A bulk donor with spin–orbit coupling along one axis, in a Zeeman field

In effective atomic units, H = ½p² + 0.4σ_yp_z − 0.2σ_z − 1/r, with Pauli matrices σ. Enclose E, the lowest level with L_z = m = 1 and even parity under z → −z combined with σ_z, in the 3D continuum.

Bounds, including intermediate ones, are rounded outwards (lower ones down, upper ones up). Gaps and percentages come from the printed numbers.

Without the attraction, H₀ has the lowest band ½p² − √((0.4p_z)² + 0.2²). At its minimum the spin lies along the field, and the energy is E₀ = −0.2.

Absorbing the coupling into a matrix gauge field costs at most 0.16/2, so the diamagnetic inequality at m = 1 gives E ≥ −0.125 − 0.08 − 0.2 = −0.405. Giving 0.295p² to the attraction puts its lowest level in this sector, n = 2, at −0.125/0.59. Then the band of H₀ − 0.295p² starts at −0.4²/0.82 − 0.41·0.2²/0.32 ≥ −0.2464. Together, E ≥ −0.4583. From above, the trial function r e^(−λr) with nℓ, spin = 2p, ↑ has ⟨H⟩ = 0.5λ² − 0.5λ − 0.2, and λ = 0.5 gives E ≤ −0.325.

To prove E ≥ ε, show that H − ε has no negative eigenvalue. For a share t of the kinetic energy, write H − ε = [t(p² + λ²)/2 − 1/r] + W. The bracket is diagonal in the Sturmians, which are Coulomb functions with the common exponent λ and ⟨1/r⟩ = 1. Its entries are tλn − 1, with n = radial nodes + ℓ + 1, so only the first few are negative. If W ≥ 0, then W ≥ WP(PWP)⁻¹PW for any projector P (Aronszajn), and with P on a few Sturmians that leaves a finite matrix. For one function φ, with w = ⟨s, Wφ⟩ on each Sturmian s, the determinant changes sign, so that one negative eigenvalue is lifted, if ⟨φ, Wφ⟩ + Σw²/(tλn − 1) < 0. Sturmians left out of a table have w = 0.

Take t = 0.52, λ = 0.8 and ε = −0.394. Then the band of H₀ − 0.26p² starts at −0.4²/0.96 − 0.48·0.2²/0.32 = −17/75. That is at least ε + tλ²/2 = −0.2276, so W ≥ 0. For the single Sturmian φ with nℓ, spin = 2p, ↑,
  Wφ = [0.768/r + 0.074 + 0.4σ_yp_z − 0.2σ_z]φ.
The table has each operator's element between s and φ at λ = 1. By scaling, w is their sum with the weights 0.074/0.8 = 0.0925, 0.4 and −0.2/0.8 = −0.25, plus 0.768 for s = φ.
s (nℓ, spin) | overlap | σ_yp_z | σ_z | w | tλn − 1 | w²/(tλn − 1)
2p, ↑ | 2 | 0 | 2 | 0.4530 | −0.168 | −1.221
3p, ↑ | −1 | 0 | −1 | 0.1575 | 0.248 | 0.1000
3d, ↓ | 0 | −1 | 0 | −0.4000 | 0.248 | 0.6452
The last column and ⟨φ, Wφ⟩ = 0.4530 add up to −0.023 < 0. That lifts the bracket's only negative entry, so E ≥ −0.394.

A mixture φ = Σ c·s does better, at t = 0.5, λ = 0.7 and ε = −0.35. Then the band of H₀ − 0.25p² starts at −0.4²/1 − 0.5·0.2²/0.32 = −0.2225. That covers ε + tλ²/2 = −0.2275. With ⟨X⟩ for ⟨s, Xφ⟩ at λ = 0.7,
  w = ⟨s, Wφ⟩ = 0.35·n·c + 0.105⟨1⟩ + 0.4⟨σ_yp_z⟩ − 0.2⟨σ_z⟩.
s (nℓ, spin) | c | ⟨1⟩ | ⟨σ_yp_z⟩ | ⟨σ_z⟩ | w | tλn − 1 | w²/(tλn − 1)
2p, ↑ | 6 | 18.57 | −1.000 | 18.57 | 2.036 | −0.3 | −13.82
3p, ↑ | −1 | −12.857 | 0 | −12.857 | 0.1714 | 0.05 | 0.5876
3d, ↓ | 1 | 4.2857 | −6.0000 | −4.2857 | −0.04286 | 0.05 | 0.037
4p, ↑ | 0 | 2.2588 | 0.31623 | 2.2588 | −0.08809 | 0.4 | 0.019
4d, ↓ | 0 | −1.750 | 1.225 | 1.750 | −0.04375 | 0.4 | 0.0048
4f, ↑ | 0 | 0 | 1.549 | 0 | 0.6196 | 0.4 | 0.9598
Here Σ cw = 12.00 and the last column sums to −12.21. Their total is negative, so E ≥ −0.35.

Now P takes all Sturmians with n ≤ N. The upper bound is Rayleigh–Ritz's in the same shells, with its own λ, and both are checked in interval arithmetic.
N | functions | λ | t | lower | upper | gap/binding | seconds, given λ
2 | 1 | 0.75 | 0.55 | −0.399 | −0.325 | 0.51 | 0.03
3 | 3 | 0.65 | 0.54 | −0.3472 | −0.3408 | 0.044 | 0.009
4 | 6 | 0.7 | 0.499 | −0.34487 | −0.34351 | 0.0094 | 0.01
6 | 15 | 0.7 | 0.49 | −0.3440166 | −0.3439989 | 1.2e-4 | 0.009
8 | 28 | 0.7 | 0.49 | −0.344007306 | −0.344007125 | 1.3e-6 | 0.01
11 | 55 | 0.7 | 0.49 | −0.34400721631 | −0.34400721618 | 9.0e-10 | 0.01
λ and t are only roughly tuned in each row, so a row can do worse than an earlier bound. The binding energy obeys 0.14400721618 ≤ E₀ − E ≤ 0.14400721631, and relative gaps use its lower end. The earlier lower bounds fall short of the best upper one by 42% (diamagnetic inequality), 79% (shared kinetic energy), 35% (one-function projection) and 4.2% (mixture).

Perturbation theory from −1/8 adds −0.2 at first order, and −0.08 (ℓ = 2) at second order. Its total, −0.4050, is below the best lower bound by 42% of the binding energy.

Keeping only the lowest angular momenta, at N = 6 and the same λ, with t searched afresh:
max ℓ | its weight in ψ at N = 11 (uncertified) | lower | upper
1 | 0.9343 | −0.398 | −0.324
2 | 0.0421 | −0.3470 | −0.3409
3 | 0.0223 | −0.34485 | −0.34351
4 | 0.0010 | −0.344041 | −0.343943

The best Ritz function's moments (uncertified), with the first trial's in brackets, are ⟨1/r⟩ ≈ 0.275 (0.250), ⟨r⟩ ≈ 4.51 (5.00), ⟨σ_yp_z⟩ ≈ −0.119 (0) and ⟨σ_z⟩ ≈ 0.914 (1.00).

Other levels, bounded the same way:
sector | level | lower | upper | level − E ≥ | ≤
m = 0, even parity | 1 | −0.74837 | −0.74836 | −0.40437 | −0.40435
m = 0, odd parity | 1 | −0.48752 | −0.48751 | −0.14352 | −0.14350
m = 1, odd parity | 1 | −0.28547 | −0.28546 | 0.05853 | 0.05855

Varying the Zeeman field:
Zeeman field | E₀ | binding at least | at most
0 | −0.08 | 0.12499 | 0.12501
0.1 | −0.11125 | 0.14735 | 0.14736
0.2 | −0.2 | 0.14400 | 0.14401
0.4 | −0.4 | 0.13483 | 0.13484
0.8 | −0.8 | 0.12996 | 0.12997
So the binding energy isn't monotonic in it.